Twelve impenetrable particles of unequal masses

Point particles of masses 2, 2, 3, 2, 4, 4, 4, 4, 2, 3, 1 and 4 keep that order in a hard box of length 1. H = −Σ(1/mᵢ)∂ᵢ², and ψ vanishes at every contact, so this is a billiard in a 12-simplex. Bound its ground energy E, in units of π².

Bounds are rounded outwards (lower ones down, upper ones up). Percentages come from the printed bounds.

Equal masses m are free fermions with E = 650/m, and adding mass lowers E, so 325/2 ≤ E ≤ 650.

Let s₀, …, s₁₂ be the gaps. Their product φ is positive, and its local energy Hφ/φ, whose minimum is a lower bound (Barta), is 1/(s₀s₁) + 1/(s₁s₂) + 2/(3s₂s₃) + 1/(s₃s₄) + 1/(2s₄s₅) + 1/(2s₅s₆) + 1/(2s₆s₇) + 1/(2s₇s₈) + 1/(s₈s₉) + 2/(3s₉s₁₀) + 2/(s₁₀s₁₁) + 1/(2s₁₁s₁₂). Apply AM–GM with the weights (7, 5, 4, 6, 4, 4, 4, 4, 6, 4, 8, 5)/61. The resulting monomial is least at s = (7, 12, 9, 10, 10, 8, 8, 8, 10, 10, 12, 13, 5)/122, so π²E ≥ 8×61³/(5⁵·7⁷·8³²·9⁹·10⁴⁵·12⁴⁴·13¹³·14⁷·16¹⁶·20⁵)^(1/61), or E ≥ 154.3.

Dropping the kinetic energy of every (k + 1)-th particle turns it into a wall that may stand anywhere. A block between walls costs e/length², and by Hölder the blocks together cost at least (Σ∛e)³. Unequal blocks are triangles and tetrahedra, certified by finite elements. Their e and all cube roots are rounded down.

k | frozen particles | blocks' masses and e | cost
1 | 1, 3, 5, 7, 9, 11 | (2) 1/2; (2) 1/2; (4) 1/4; (4) 1/4; (3) 1/3; (4) 1/4 | (0.793 + 0.793 + 0.629 + 0.629 + 0.693 + 0.629)³ ≥ 72.30
1 | 2, 4, 6, 8, 10, 12 | (2) 1/2; (3) 1/3; (4) 1/4; (4) 1/4; (2) 1/2; (1) 1 | (0.793 + 0.693 + 0.629 + 0.629 + 0.793 + 1)³ ≥ 93.39
2 | 1, 4, 7, 10 | (2, 3) 2.062; (4, 4) 5/4; (4, 2) 1.821; (1, 4) 2.812 | (1.272 + 1.077 + 1.221 + 1.411)³ ≥ 123.5
2 | 2, 5, 8, 11 | (2) 1/2; (3, 2) 2.062; (4, 4) 5/4; (2, 3) 2.062; (4) 1/4 | (0.793 + 1.272 + 1.077 + 1.272 + 0.629)³ ≥ 128.2
2 | 3, 6, 9, 12 | (2, 2) 5/2; (2, 4) 1.821; (4, 4) 5/4; (3, 1) 3.111 | (1.357 + 1.221 + 1.077 + 1.459)³ ≥ 133.7
3 | 1, 5, 9 | (2, 3, 2) 6.265; (4, 4, 4) 7/2; (3, 1, 4) 6.515 | (1.843 + 1.518 + 1.867)³ ≥ 142.8
3 | 2, 6, 10 | (2) 1/2; (3, 2, 4) 4.873; (4, 4, 2) 4.581; (1, 4) 2.812 | (0.793 + 1.695 + 1.660 + 1.411)³ ≥ 171.7
3 | 3, 7, 11 | (2, 2) 5/2; (2, 4, 4) 4.581; (4, 2, 3) 4.873; (4) 1/4 | (1.357 + 1.660 + 1.695 + 0.629)³ ≥ 152.3
3 | 4, 8, 12 | (2, 2, 3) 6.125; (4, 4, 4) 7/2; (2, 3, 1) 8.346 | (1.829 + 1.518 + 2.028)³ ≥ 155.2

Each particle moves in k of its k + 1 rows, so E ≥ 72.30 + 93.39 ≥ 165.6, E ≥ (123.5 + 128.2 + 133.7)/2 ≥ 192.7 and E ≥ (142.8 + 171.7 + 152.3 + 155.2)/3 ≥ 207.3. From above, try Πsᵃ, with a power a for each gap.

gap | adjacent Σ1/m | a | Σ(1/m)/(2a − 1) | mean s
s₀ | 1/2 | 5/4 | 1/3 | 3.5/50 = 0.070
s₁ | 1/2 + 1/2 = 1 | 3/2 | 1/2 | 4/50 = 0.080
s₂ | 1/2 + 1/3 = 5/6 | 3/2 | 5/12 | 4/50 = 0.080
s₃ | 1/3 + 1/2 = 5/6 | 3/2 | 5/12 | 4/50 = 0.080
s₄ | 1/2 + 1/4 = 3/4 | 3/2 | 3/8 | 4/50 = 0.080
s₅ | 1/4 + 1/4 = 1/2 | 5/4 | 1/3 | 3.5/50 = 0.070
s₆ | 1/4 + 1/4 = 1/2 | 5/4 | 1/3 | 3.5/50 = 0.070
s₇ | 1/4 + 1/4 = 1/2 | 5/4 | 1/3 | 3.5/50 = 0.070
s₈ | 1/4 + 1/2 = 3/4 | 3/2 | 3/8 | 4/50 = 0.080
s₉ | 1/2 + 1/3 = 5/6 | 3/2 | 5/12 | 4/50 = 0.080
s₁₀ | 1/3 + 1 = 4/3 | 7/4 | 8/15 | 4.5/50 = 0.090
s₁₁ | 1 + 1/4 = 5/4 | 7/4 | 1/2 | 4.5/50 = 0.090
s₁₂ | 1/4 | 1 | 1/4 | 3/50 = 0.060

With Σ(2a + 1) = 50 and the fourth column's sum, Dirichlet's integral gives π²E ≤ 49×48×(307/60)/4. A polynomial factor improves on it:

degree | terms | E ≤ | excess over 207.3 | time
0 | 1 | 304.9 | 47% | 10 ms
1 | 13 | 303.3 | 46% | 9 ms
2 | 91 | 279.6 | 35% | 30 ms
3 | 455 | 274.1 | 32% | 1.1 s

So 207.3 ≤ E ≤ 274.1, where the lower bound is that of k = 3. The last trial state has the mean gaps (0.068, 0.085, 0.081, 0.081, 0.078, 0.068, 0.068, 0.068, 0.079, 0.081, 0.094, 0.093, 0.056).